Landau levels with both Rashba and Dresselhaus coupling

An electron in the continuum plane has H = ½π² + 0.2(σ_xπ_y − σ_yπ_x) + 0.8(σ_xπ_x − σ_yπ_y), with π = p + (−y, x) for a field B = 2, Pauli matrices σ and ħ = m = e = 1. With n the Landau index, the parity (−1)ⁿσ_z is conserved. Enclose E, the lowest Landau level of parity +1.

Bounds, including intermediate ones, are rounded outwards (lower ones down, upper ones up). Relative gaps and percentages come from the printed numbers.

The state (n, σ_z) has energy 2(n + ½). The Rashba term joins (n, ↑) to (n + 1, ↓), with the squared element 2·2·0.2²(n + 1) = 0.16(n + 1). The Dresselhaus term joins (n, ↓) to (n + 1, ↑), with 2.56(n + 1). The sector is a chain with energies aᵢ and bonds bᵢ from i to i + 1:
i | n, spin | aᵢ | bᵢ²
0 | 0, ↑ | 1 | 0.16
1 | 1, ↓ | 3 | 5.12
2 | 2, ↑ | 5 | 0.48
3 | 3, ↓ | 7 | 10.24
4 | 4, ↑ | 9 | 0.8
5 | 5, ↓ | 11 | 15.36
6 | 6, ↑ | 13 | 1.12
7 | 7, ↓ | 15 | 20.48

Completing the square on the lowering operator leaves 1 − 0.08 = 0.92 for ↑ and 1 − 1.28 = −0.28 for ↓, so H ≥ −0.28.

Cutting the chain gives upper bounds. For lower bounds, Cauchy–Schwarz trades each bond b of the tail for shifts −w and −b²/w of its two sites. If the tail then stays above ε, there are at most as many levels below ε as negative pivots dᵢ = aᵢ − ε − bᵢ²/dᵢ₊₁.

Keep 3 sites, with w alternating between 0.099 and 1.3 from b₂ on. Site 3 becomes 7 − 1.3 − 0.48/0.099 ≥ 0.8515, and site 4 becomes 9 − 0.099 − 10.24/1.3 ≥ 1.0240. Every two sites these rise by 0.77 and 0.062. At ε = 0.8256:
  d₂ = 4.1744 − 0.099 ≈ 4.0754
  d₁ = 2.1744 − 5.12/4.0754 ≈ 0.91808
  d₀ = 0.1744 − 0.16/0.91808 ≈ 0.00012
With no negative pivots, E ≥ 0.8256. The plain cut at ε = 0.8302 has
  d₂ = 4.1698
  d₁ = 2.1698 − 5.12/4.1698 ≈ 0.941923
  d₀ = 0.1698 − 0.16/0.941923 ≈ −0.000065
With one negative pivot, E ≤ 0.8302.

Keep 6 sites, with w alternating between 1.3 and 0.087 from b₅ on. Site 6 becomes 13 − 0.087 − 15.36/1.3 ≥ 1.0976153, and site 7 becomes 15 − 1.3 − 1.12/0.087 ≥ 0.8264367. Every two sites these rise by 0.062 and 0.32. At ε = 0.8257548:
  d₅ = 10.1742452 − 1.3 ≈ 8.874245
  d₄ = 8.1742452 − 0.8/8.874245 ≈ 8.0840967
  d₃ = 6.1742452 − 10.24/8.0840967 ≈ 4.9075607
  d₂ = 4.1742452 − 0.48/4.9075607 ≈ 4.076436934
  d₁ = 2.1742452 − 5.12/4.076436934 ≈ 0.918246375
  d₀ = 0.1742452 − 0.16/0.918246375 ≈ 0.000000025
With no negative pivots, E ≥ 0.8257548. The plain cut at ε = 0.8257566 has
  d₅ = 10.1742434
  d₄ = 8.1742434 − 0.8/10.17 ≈ 8.0956
  d₃ = 6.1742434 − 10.24/8.0956 ≈ 4.90936
  d₂ = 4.1742434 − 0.48/4.90936 ≈ 4.076471
  d₁ = 2.1742434 − 5.12/4.076471 ≈ 0.91825507
  d₀ = 0.1742434 − 0.16/0.91825507 ≈ −0.00000012
With one negative pivot, E ≤ 0.8257566.

In exact arithmetic, with gaps relative to the cyclotron energy 2:
sites | first w | lower | upper | relative gap | seconds
1 | 0.18 | 0.81 | 1.01 | 0.10 | 0.03
2 | 1.3 | 0.81 | 0.93 | 0.060 | 0.03
3 | 0.099 | 0.8256 | 0.8302 | 0.0023 | 0.04
4 | 1.3 | 0.82572 | 0.82669 | 4.9e-4 | 0.06
5 | 0.093 | 0.825754 | 0.825768 | 7.0e-6 | 0.04
6 | 1.3 | 0.8257548 | 0.8257566 | 9.0e-7 | 0.03
8 | 1.3 | 0.8257548635 | 0.8257548648 | 6.5e-10 | 0.03

The eigenstate's weights on sites 0 to 5 are about 0.8003, 0.1518, 0.0468, 9.3e-4, 1.5e-4 and 1.5e-6 (uncertified). The unrounded weights of all sites give ⟨σ_z⟩ ≈ 0.694. Second-order perturbation theory from site 0 gives 1 − 0.16/2 ≈ 0.9200, which is above the best upper bound by 4.7% of 2.

The first three levels of each parity:
parity | level | lower | upper
+1 | 1 | 0.82575 | 0.82576
+1 | 2 | 1.65534 | 1.65535
+1 | 3 | 4.50890 | 4.50891
−1 | 1 | 0.09297 | 0.09298
−1 | 2 | 2.86492 | 2.86493
−1 | 3 | 4.02445 | 4.02446
The ground level has parity −1, and the first gap lies between 0.73277 and 0.73279.